Lowest level of a nonomino with repulsive and attractive walls

· A · ·
B C D E
F G H I

In the union of these 9 unit squares, a particle has the energy ∫|∇ψ|² + ∮αψ², so that ∂ψ/∂n + αψ = 0 on the boundary. Here α = −1 along the left of A and the top of DE; and α = 5 on every other wall. Bound the lowest eigenvalue λ, in the continuum, and decide its sign. Also bound s = ∫ψ² over the walls with α = −1, for the normalized ground state.

Bounds are rounded outwards (lower ones down, upper ones up). Gaps and the bounds on s come from the printed numbers.

A constant ψ gives λ ≤ (5×11 − 1×3)/9 = 52/9. Along a straight run of squares, the energy per unit probability is at least the lowest level of an interval with the same length and end coefficients.

direction | runs | length | α at the ends | level ≥
along x | A | 1 | −1, 5 | −0.436
along x | BCDE, FGHI | 4 | 5, 5 | 0.510
along y | ACG | 3 | 5, 5 | 0.856
along y | BF | 2 | 5, 5 | 1.726
along y | DH, EI | 2 | −1, 5 | −0.947

No square's two runs are cheaper than D's, so slicing gives λ ≥ −0.437.

From above, try a piecewise bilinear ψ with these corner values:

 ·  2 −1  ·  ·
 0  2  5 20  5
 0  3  7  7  2
 0  1  1  1  0

Summed over A to I, ∫|∇ψ|² = (90 + 40 + 88 + 744 + 1084 + 34 + 136 + 216 + 166)/6 = 433 and ∫ψ² = (180 + 76 + 694 + 3738 + 3118 + 52 + 388 + 684 + 304)/36 = 513/2. The integral of ψ² is 354 where α = −1 and 79/3 where α = 5. So λ ≤ 1264/1539 ≤ 0.8214.

Hersch's method gives each shared edge its own number p, and adds p∫ψ² over that edge to the energy on one side and −p∫ψ² on the other, which changes nothing in total. Each square then separates into intervals with these Robin coefficients at their ends (α at walls), and λ is at least the lowest square's level. The table gives each interval's two coefficients and its ground state, with rounded constants and coordinates measured within the square, and adds up the exact levels, each rounded down.

square | x ends: ground state | y ends: ground state | level ≥
A | (−1, 5): sinh(0.660(1−x) + 0.13) | (−0.6, 5): sin(0.745(1−y) + 0.15) | −0.436 + 0.554 = 0.118
B | (5, −1.5): sinh(1.40x + 0.29) | (0.4, 5): sin(1.53(1−y) + 0.30) | −1.963 + 2.339 = 0.376
C | (1.5, −1.1): sinh(1.05x + 0.87) | (0.9, 0.6): cos(1.15y − 0.67) | −1.112 + 1.315 = 0.203
D | (1.1, 0.3): cos(1.07x − 0.80) | (1, −1): exp(y) | 1.148 − 1.000 = 0.148
E | (−0.3, 5): sin(1.09(1−x) + 0.21) | (1.2, −1): sinh(0.970y + 1.1) | 1.182 − 0.941 = 0.241
F | (5, −1.1): sinh(0.845x + 0.17) | (5, −0.4): sin(0.992y + 0.20) | −0.714 + 0.983 = 0.269
G | (1.1, −0.3): sin(0.608x + 0.50) | (5, −0.9): sinh(0.412y + 0.083) | 0.369 − 0.171 = 0.198
H | (0.3, 0.3): cos(0.756x − 0.38) | (5, −1): sinh(0.660y + 0.13) | 0.571 − 0.436 = 0.135
I | (−0.3, 5): sin(1.09(1−x) + 0.21) | (5, −1.2): sinh(1.00y + 0.20) | 1.182 − 1.005 = 0.177

Hence λ ≥ 0.118, set by A. Subdividing tightens this. Each row below uses the optimal p on its grid for the lower bound, and Rayleigh–Ritz with piecewise biquadratic functions for the upper one. The best trial state's kinetic energy is 1.84. Graded parts grow as 1:3:5:… from both ends.

parts per side | numbers p | functions | lower | upper | gap/kinetic energy | time
1 | 11 | 51 | 0.180 | 0.445 | 14% | 9 ms
2 equal | 58 | 173 | 0.282 | 0.400 | 6.4% | 20 ms
4 graded | 260 | 633 | 0.342 | 0.376 | 1.8% | 30 ms
8 graded | 1096 | 2417 | 0.3626 | 0.3714 | 0.48% | 0.1 s
16 graded | 4496 | 9441 | 0.3683 | 0.3707 | 0.13% | 0.5 s

The attraction is too weak to pull λ below zero, which the printed certificate is the first to prove.

If α = −1 is changed to β, the old ground state shows that the new level is at most 0.3707 + (β + 1)s.

β | lower | upper | hence
−1.5 | −0.7491 | −0.7447 | s ≤ 2.24
−1.1 | 0.1830 | 0.1871 | s ≤ 1.88
−0.9 | 0.5326 | 0.5365 | s ≥ 1.61
−0.5 | 1.0396 | 1.0428 | s ≥ 1.33

The best biquadratic trial state has s = 1.74, with 98.2% along the top of DE and 1.8% along the left of A.